A lower bound worked in full for CH₃PH⁻ with C–H1 and C–H2 at 1.6 Å, (4e, 4o)

The model geometry is Cs, with these bond lengths in Å: C–P 1.90; C–H1, C–H2 1.11; C–H3 1.10; P–H4 1.45. Angles: H3–C–P 108°, H1–C–P 115°, H4–P–C 94°. Dihedrals: H1–C–P–H4 62°, H3–C–P–H4 180°. From there C–H1 and C–H2 are set to 1.6 Å, the pieces moving rigidly. H is the Coulomb Hamiltonian of 4 electrons in the 4 natural orbitals of a ¹A′ CASSCF/def2-SVP solution, with 11 inner orbitals (9 a′, 2 a″) kept full.

Orbitals (Cs labels; main atomic weights):
1 (a′): σ(C–H1, C–H2); H1/H2 1s 49%, C 2p 37%
2 (a″): σ(C–H1, C–H2); H1/H2 1s 59%, C 2p 39%
3 (a′): σ*(C–H1, C–H2); H1/H2 1s 50%, C 2p 30%
4 (a″): σ*(C–H1, C–H2); C 2p 55%, H1/H2 1s 40%

With E_pq = Σ_σ a†_pσ a_qσ, and leaving out the constant energy of the nuclei and inner orbitals, H = Σ h_pq E_pq + ½ Σ (pq|rs)(E_pq E_rs − δ_qr E_ps). The integrals below, rounded to whole millihartrees (mEh), define this finite model, whose lower bounds say nothing about the continuum. Those not related to them by permutation symmetry are zero.
h₁₁ = −1453, h₂₂ = −1309, h₃₃ = −1089, h₄₄ = −995, h₁₃ = 151, h₂₄ = −88
(11|11) = 446, (22|22) = 400, (33|33) = 478, (44|44) = 469, (11|22) = 403, (11|33) = 449, (11|44) = 416, (22|33) = 410, (22|44) = 410, (33|44) = 440
(12|12) = 111, (13|13) = 117, (14|14) = 46, (23|23) = 75, (24|24) = 106, (34|34) = 99
(11|13) = −61, (11|24) = 25, (12|14) = −34, (12|23) = 64, (12|34) = −98, (13|22) = −15, (13|24) = −92, (13|33) = −62, (13|44) = −58, (14|23) = −56, (14|34) = 32, (22|24) = 12, (23|34) = −60, (24|33) = 21, (24|44) = 64

Enclose its lowest singlet energy E by a trial state and a certificate short enough to check.

Energy bounds are rounded outwards (lower ones down, upper ones up), and floors on eigenvalues and the certificate's constant are rounded down. Gaps come from the printed energies.

The determinant Φ with occupations |2200⟩ has E₀ = 2h₁₁ + 2h₂₂ + (11|11) + (22|22) + 4(11|22) − 2(12|12) = −3288. These orthogonal functions have its spin:
E₃₁E₄₂Φ, with squared norm 4 and coupling to Φ 4(13|24) − 2(14|23) = −256
E₃₁²Φ/2, with coupling to Φ (13|13) = 117, lies −2h₁₁ + 2h₃₃ − (11|11) + (33|33) − 4(11|22) + 4(22|33) + 2(12|12) − 2(23|23) = 860 above it
E₄₂²Φ/2, with coupling to Φ (24|24) = 106
E₃₂²Φ/2, with coupling to Φ (23|23) = 75
E₄₁²Φ/2, with coupling to Φ (14|14) = 46
On Φ and these, H − E₀ has the lower triangle [0; −256, 4110; 117, −172, 860; 106, −172, 0, 879; 75, 308, 111, 99, 690; 46, 308, 99, 111, 0, 977]. The coefficients 1, 0.06, −0.1, −0.09, −0.1, −0.04 give E ≤ −3288 − 48.5605/1.0441 ≤ −3334.50. Full CI, which is numerically exact, gives E ≤ −3354.792, so the correlation energy E₀ − E is 66.792 mEh.

On 4 electrons, H is a sum over pairs of K = (h + h′)/3 + v, where h and h′ act on the pair's two electrons and v is their repulsion. A singlet has on average 3 singlet and 3 triplet pairs. Each costs at least K's lowest eigenvalue for its spin (the D condition). The normalized pair 11 has 2×(−1453)/3 + 446 = −522.7, and 12 has (−1453 − 1309)/3 + 403 ± 111. Here are K's blocks, as rounded lower triangles, each with a floor on its eigenvalues that was proved by exact elimination.
Singlet 11, 13, 22, 24, 33, 44: [−522.7; −15.1, −281.3; 111.0, 90.5, −472.7; −48.1, −154.0, −24.5, −252.0; 117.0, −16.5, 75.0, −84.9, −248.0; 46.0, 45.3, 106.0, 49.0, 99.0, −194.3] ≥ −636.1
Singlet 12, 14, 23, 34: [−406.7; −38.3, −354.0; 99.3, −190.0, −314.3; −148.0, 24.3, −68.3, −155.7] ≥ −540.1
Triplet 12, 14, 23, 34: [−628.7; 29.7, −446.0; 28.7, −6.0, −464.3; −36.0, −39.7, −51.7, −353.7] ≥ −640.0
Triplet 13, 24: [−515.3; −42.0, −464.0] ≥ −538.9
So E ≥ −3×636.1 − 3×640.0 = −3828.3, a gap of 709% of the correlation energy.

Holes give the Q condition. The full shell has the Fock elements F₁₁ = −1453 + 446 + 2×403 − 111 + 2×449 − 117 + 2×416 − 46 = 1255, F₂₂ = −1309 + 400 + 2×403 − 111 + 2×410 − 75 + 2×410 − 106 = 1245, F₃₃ = −1089 + 478 + 2×449 − 117 + 2×410 − 75 + 2×440 − 99 = 1696, F₄₄ = −995 + 469 + 2×416 − 46 + 2×410 − 106 + 2×440 − 99 = 1755, F₁₃ = −214 and F₂₄ = 174, and the energy tr(h + F) = 1105. Its 4 holes have −F for h and the same repulsion, and form 3 singlet and 3 triplet pairs.
Singlet 11, 13, 22, 24, 33, 44: [−390.7; 14.6, −417.7; 111.0, 90.5, −430.0; −48.1, −154.0, −65.1, −484.0; 117.0, 13.2, 75.0, −84.9, −652.7; 46.0, 45.3, 106.0, 8.5, 99.0, −701.0] ≥ −807.4
Singlet 12, 14, 23, 34: [−319.3; −67.0, −541.3; 120.3, −190.0, −495.3; −148.0, 45.3, −97.0, −611.3] ≥ −721.5
Triplet 12, 14, 23, 34: [−541.3; 1.0, −633.3; 7.7, −6.0, −645.3; −36.0, −18.7, −23.0, −809.3] ≥ −818.9
Triplet 13, 24: [−651.7; −42.0, −696.0] ≥ −721.4
So E ≥ 1105 − 3×807.4 − 3×818.9 = −3773.9, a gap of 627%.

Subtracting squares first does better. Let γ_pq = ⟨E_pq⟩ and Γ_pq,rs = Σ_στ ⟨a†_pσ a†_qτ a_sτ a_rσ⟩ = Γ_qp,sr = Γ_rs,pq in a real state, so that ⟨H⟩ = Σ h_pq γ_pq + ½ Σ (pr|qs) Γ_pq,rs. ‖B‖² is ⟨B†B⟩ summed over any spin components, P†_pq = a†_p↑a†_q↓ + a†_q↑a†_p↓ (one term if p = q), and T†_pq creates a normalized triplet pair.
s₁ = ‖P†₁₂ + 0.64P†₂₃ − 0.36P†₁₄ − 0.2P†₃₄‖² = 3.1584 − 1.1296γ₁₁ − 1.4096γ₂₂ − 0.4496γ₃₃ − 0.1696γ₄₄ − 1.424γ₁₃ + 0.976γ₂₄ + Γ₁₂,₁₂ + Γ₁₂,₂₁ + 0.1296Γ₁₄,₁₄ + 0.1296Γ₁₄,₄₁ + 0.4096Γ₂₃,₂₃ + 0.4096Γ₂₃,₃₂ + 0.04Γ₃₄,₃₄ + 0.04Γ₃₄,₄₃ − 0.72Γ₁₂,₁₄ + 1.28Γ₁₂,₂₃ + 1.28Γ₁₂,₃₂ − 0.4Γ₁₂,₃₄ − 0.72Γ₁₂,₄₁ − 0.4Γ₁₂,₄₃ − 0.4608Γ₁₄,₂₃ − 0.4608Γ₁₄,₃₂ + 0.144Γ₁₄,₃₄ + 0.144Γ₁₄,₄₃ − 0.256Γ₂₃,₃₄ − 0.256Γ₂₃,₄₃
s₂ = ‖P†₁₁ + 0.95P†₂₂ + 0.25P†₃₃ + 0.18P†₄₄‖² = 1.9974 − γ₁₁ − 0.9025γ₂₂ − 0.0625γ₃₃ − 0.0324γ₄₄ + 0.5Γ₁₁,₁₁ + 0.45125Γ₂₂,₂₂ + 0.03125Γ₃₃,₃₃ + 0.0162Γ₄₄,₄₄ + 0.95Γ₁₁,₂₂ + 0.25Γ₁₁,₃₃ + 0.18Γ₁₁,₄₄ + 0.2375Γ₂₂,₃₃ + 0.171Γ₂₂,₄₄ + 0.045Γ₃₃,₄₄
s₃ = ‖T†₁₃ − 0.62T†₂₄‖² = 4.1532 − 1.5γ₁₁ − 0.5766γ₂₂ − 1.5γ₃₃ − 0.5766γ₄₄ + 0.5Γ₁₃,₁₃ − 0.5Γ₁₃,₃₁ + 0.1922Γ₂₄,₂₄ − 0.1922Γ₂₄,₄₂ − 0.62Γ₁₃,₂₄ + 0.62Γ₁₃,₄₂
s₄ = ‖E₁₃ − 0.9E₂₄ + 0.26E₃₁ − 0.25E₄₂‖² = 0.0676γ₁₁ + 0.0625γ₂₂ + γ₃₃ + 0.81γ₄₄ + 1.0676Γ₁₃,₃₁ + 0.8725Γ₂₄,₄₂ + 0.52Γ₁₁,₃₃ − 0.968Γ₁₂,₃₄ − 1.93Γ₁₄,₃₂ + 0.45Γ₂₂,₄₄
s₅ = ‖P†₂₂ + 0.94P†₁₃ − 0.69P†₂₄ + 0.15P†₄₄‖² = 3.7419 − 0.8836γ₁₁ − 1.4761γ₂₂ − 0.8836γ₃₃ − 0.4986γ₄₄ + 1.587γ₂₄ + 0.8836Γ₁₃,₁₃ + 0.8836Γ₁₃,₃₁ + 0.5Γ₂₂,₂₂ + 0.4761Γ₂₄,₂₄ + 0.4761Γ₂₄,₄₂ + 0.01125Γ₄₄,₄₄ + 1.88Γ₁₃,₂₂ − 1.2972Γ₁₃,₂₄ − 1.2972Γ₁₃,₄₂ + 0.282Γ₁₃,₄₄ − 1.38Γ₂₂,₂₄ + 0.15Γ₂₂,₄₄ − 0.207Γ₂₄,₄₄
s₆ = ‖E₁₄ − 0.74E₂₁ + 0.54E₄₃ + 0.5E₃₄‖² = 0.5476γ₁₁ + 0.2916γ₃₃ + 1.25γ₄₄ + 0.5476Γ₁₂,₂₁ + Γ₁₄,₄₁ + 0.5416Γ₃₄,₄₃ − 1.48Γ₁₁,₂₄ − 0.74Γ₁₃,₂₄ + 1.08Γ₁₃,₄₄ − 0.7992Γ₁₄,₂₃ + Γ₁₄,₄₃ + 0.54Γ₃₃,₄₄
s₇ = ‖E₁₄ − 0.83E₂₃ − 0.16E₃₂ + 0.1E₄₁‖² = 0.01γ₁₁ + 0.0256γ₂₂ + 0.6889γ₃₃ + γ₄₄ + 1.01Γ₁₄,₄₁ + 0.7145Γ₂₃,₃₂ + 0.2Γ₁₁,₄₄ − 0.486Γ₁₂,₄₃ − 1.692Γ₁₃,₄₂ + 0.2656Γ₂₂,₃₃
s₈ = ‖P†₂₃ − 0.77P†₁₂ − 0.43P†₁₄ + 0.15P†₃₄‖² = 3.6006 − 0.7778γ₁₁ − 1.5929γ₂₂ − 1.0225γ₃₃ − 0.2074γ₄₄ + 1.669γ₁₃ − 0.9622γ₂₄ + 0.5929Γ₁₂,₁₂ + 0.5929Γ₁₂,₂₁ + 0.1849Γ₁₄,₁₄ + 0.1849Γ₁₄,₄₁ + Γ₂₃,₂₃ + Γ₂₃,₃₂ + 0.0225Γ₃₄,₃₄ + 0.0225Γ₃₄,₄₃ + 0.6622Γ₁₂,₁₄ − 1.54Γ₁₂,₂₃ − 1.54Γ₁₂,₃₂ − 0.231Γ₁₂,₃₄ + 0.6622Γ₁₂,₄₁ − 0.231Γ₁₂,₄₃ − 0.86Γ₁₄,₂₃ − 0.86Γ₁₄,₃₂ − 0.129Γ₁₄,₃₄ − 0.129Γ₁₄,₄₃ + 0.3Γ₂₃,₃₄ + 0.3Γ₂₃,₄₃
s₉ = ‖P†₁₁ + 0.75P†₁₃ + 0.2P†₃₃‖² = 2.165 − 1.5625γ₁₁ − 0.6025γ₃₃ − 1.8γ₁₃ + 0.5Γ₁₁,₁₁ + 0.5625Γ₁₃,₁₃ + 0.5625Γ₁₃,₃₁ + 0.02Γ₃₃,₃₃ + 1.5Γ₁₁,₁₃ + 0.2Γ₁₁,₃₃ + 0.3Γ₁₃,₃₃
s₁₀ = ‖E₂₃ − 0.42E₄₃ − 0.09E₄₁ + 0.08E₃₂‖² = 0.0081γ₁₁ + 0.0064γ₂₂ + 1.1764γ₃₃ + 0.0756γ₁₃ + 0.0081Γ₁₄,₄₁ + 1.0064Γ₂₃,₃₂ + 0.1764Γ₃₄,₄₃ − 0.18Γ₁₂,₄₃ − 0.0144Γ₁₃,₄₂ + 0.0756Γ₁₄,₄₃ + 0.16Γ₂₂,₃₃ − 0.84Γ₂₃,₃₄ − 0.0672Γ₂₄,₃₃

In ⟨H⟩ − 103s₁ − 111.3s₂ − 78.4s₃ − 108.4s₄ − 66s₅ − 32s₆ − 55s₇ − 12s₈ − 17.4s₉ − 37s₁₀, these coefficients change:
constant: −3.1584×103 − 1.9974×111.3 − 4.1532×78.4 − 3.7419×66 − 3.6006×12 − 2.165×17.4 ≥ −1201.09
γ₁₁: −1453 + 1.1296×103 + 111.3 + 1.5×78.4 − 0.0676×108.4 + 0.8836×66 − 0.5476×32 − 0.01×55 + 0.7778×12 + 1.5625×17.4 − 0.0081×37 ≈ −1038.61
γ₂₂: −1309 + 1.4096×103 + 0.9025×111.3 + 0.5766×78.4 − 0.0625×108.4 + 1.4761×66 − 0.0256×55 + 1.5929×12 − 0.0064×37 ≈ −910.04
γ₃₃: −1089 + 0.4496×103 + 0.0625×111.3 + 1.5×78.4 − 108.4 + 0.8836×66 − 0.2916×32 − 0.6889×55 + 1.0225×12 + 0.6025×17.4 − 1.1764×37 ≈ −1036.21
γ₄₄: −995 + 0.1696×103 + 0.0324×111.3 + 0.5766×78.4 − 0.81×108.4 + 0.4986×66 − 1.25×32 − 55 + 0.2074×12 ≈ −1076.13
γ₁₃: 302 + 1.424×103 − 1.669×12 + 1.8×17.4 − 0.0756×37 ≈ 457.17
γ₂₄: −176 − 0.976×103 − 1.587×66 + 0.9622×12 ≈ −369.72
Γ₁₁,₁₁: 223 − 0.5×111.3 − 0.5×17.4 = 158.65
Γ₁₂,₁₂: 403 − 103 − 0.5929×12 ≈ 292.89
Γ₁₂,₂₁: 111 − 103 − 0.5476×32 − 0.5929×12 ≈ −16.64
Γ₁₃,₁₃: 449 − 0.5×78.4 − 0.8836×66 − 0.5625×17.4 ≈ 341.69
Γ₁₃,₃₁: 117 + 0.5×78.4 − 1.0676×108.4 − 0.8836×66 − 0.5625×17.4 ≈ −27.63
Γ₁₄,₁₄: 416 − 0.1296×103 − 0.1849×12 ≈ 400.43
Γ₁₄,₄₁: 46 − 0.1296×103 − 32 − 1.01×55 − 0.1849×12 − 0.0081×37 ≈ −57.42
Γ₂₂,₂₂: 200 − 0.45125×111.3 − 0.5×66 ≈ 116.78
Γ₂₃,₂₃: 410 − 0.4096×103 − 12 ≈ 355.81
Γ₂₃,₃₂: 75 − 0.4096×103 − 0.7145×55 − 12 − 1.0064×37 ≈ −55.72
Γ₂₄,₂₄: 410 − 0.1922×78.4 − 0.4761×66 ≈ 363.51
Γ₂₄,₄₂: 106 + 0.1922×78.4 − 0.8725×108.4 − 0.4761×66 ≈ −4.93
Γ₃₃,₃₃: 239 − 0.03125×111.3 − 0.02×17.4 ≈ 235.17
Γ₃₄,₃₄: 440 − 0.04×103 − 0.0225×12 = 435.61
Γ₃₄,₄₃: 99 − 0.04×103 − 0.5416×32 − 0.0225×12 − 0.1764×37 ≈ 70.75
Γ₄₄,₄₄: 234.5 − 0.0162×111.3 − 0.01125×66 ≈ 231.95
Γ₁₁,₁₃: −122 − 1.5×17.4 = −148.1
Γ₁₁,₂₂: 111 − 0.95×111.3 ≈ 5.27
Γ₁₁,₂₄: −68 + 1.48×32 = −20.64
Γ₁₁,₃₃: 117 − 0.25×111.3 − 0.52×108.4 − 0.2×17.4 ≈ 29.33
Γ₁₁,₄₄: 46 − 0.18×111.3 − 0.2×55 ≈ 14.97
Γ₁₂,₁₄: 50 + 0.72×103 − 0.6622×12 ≈ 116.21
Γ₁₂,₂₃: 128 − 1.28×103 + 1.54×12 = 14.64
Γ₁₂,₃₂: −30 − 1.28×103 + 1.54×12 = −143.36
Γ₁₂,₃₄: −184 + 0.4×103 + 0.968×108.4 + 0.231×12 ≈ −35.1
Γ₁₂,₄₁: −68 + 0.72×103 − 0.6622×12 ≈ −1.79
Γ₁₂,₄₃: −112 + 0.4×103 + 0.486×55 + 0.231×12 + 0.18×37 ≈ −34.64
Γ₁₃,₂₂: 128 − 1.88×66 = 3.92
Γ₁₃,₂₄: −196 + 0.62×78.4 + 1.2972×66 + 0.74×32 ≈ −38.1
Γ₁₃,₃₃: −124 − 0.3×17.4 = −129.22
Γ₁₃,₄₂: −112 − 0.62×78.4 + 1.2972×66 + 1.692×55 + 0.0144×37 = 18.6
Γ₁₃,₄₄: 64 − 0.282×66 − 1.08×32 ≈ 10.83
Γ₁₄,₂₃: −196 + 0.4608×103 + 0.7992×32 + 0.86×12 ≈ −112.64
Γ₁₄,₃₂: −184 + 0.4608×103 + 1.93×108.4 + 0.86×12 ≈ 82.99
Γ₁₄,₃₄: −116 − 0.144×103 + 0.129×12 ≈ −129.28
Γ₁₄,₄₃: 64 − 0.144×103 − 32 + 0.129×12 − 0.0756×37 ≈ 15.92
Γ₂₂,₂₄: 24 + 1.38×66 = 115.08
Γ₂₂,₃₃: 75 − 0.2375×111.3 − 0.2656×55 − 0.16×37 ≈ 28.04
Γ₂₂,₄₄: 106 − 0.171×111.3 − 0.45×108.4 − 0.15×66 ≈ 28.29
Γ₂₃,₃₄: −120 + 0.256×103 − 0.3×12 + 0.84×37 ≈ −66.15
Γ₂₃,₄₃: 42 + 0.256×103 − 0.3×12 ≈ 64.77
Γ₂₄,₃₃: −120 + 0.0672×37 ≈ −117.51
Γ₂₄,₄₄: 128 + 0.207×66 ≈ 141.66
Γ₃₃,₄₄: 99 − 0.045×111.3 − 0.54×32 ≈ 76.71
Sharing each, unrounded, among its equal moments gives new integrals, and a new K.
Singlet 11, 13, 22, 24, 33, 44: [−375.11; 3.03, −377.55; 5.27, 2.77, −373.14; −14.59, −9.75, −5.77, −303.48; 29.33, 16.38, 28.04, −83.09, −220.46; 14.97, 7.66, 28.29, 13.03, 76.71, −253.51] ≥ −380.53
Singlet 12, 14, 23, 34: [−373.30; −4.41, −361.90; 11.83, −14.82, −348.66; −34.87, 19.51, −62.31, −197.75] ≥ −380.04
Triplet 12, 14, 23, 34: [−340.03; −2.62, −247.06; 2.81, −97.82, −237.22; −0.23, 3.59, −3.84, −339.25] ≥ −340.15
Triplet 13, 24: [−322.28; −28.35, −293.61] ≥ −339.72
So E ≥ −1201.09 − 3×380.53 − 3×340.15 = −3363.13, a gap of 12%, and with the short trial state −3363.13 ≤ E ≤ −3334.50.

What each square buys, with the weights optimized afresh each time:
square | E ≥ with those up to it | E ≥ with all but it
s₁ | −3616 | −3575
s₂ | −3504.7 | −3557
s₃ | −3449.8 | −3416.2
s₄ | −3427.6 | −3427.6
s₅ | −3386.4 | −3422.7
s₆ | −3380.9 | −3381.7
s₇ | −3377.4 | −3372.1
s₈ | −3374.5 | −3374.6
s₉ | −3367.3 | −3374.5
s₁₀ | −3362.5 | −3367.3

A semidefinite program over all squares of aa, a†a† and a†a (DQG) certifies −3356.079 (a gap of 1.9%, in 0.04 s). Adding T1 and T2′, the sums of two squares of cubic operators whose three-electron terms cancel, gives −3354.796 (a gap of 0.0060%, in 0.08 s).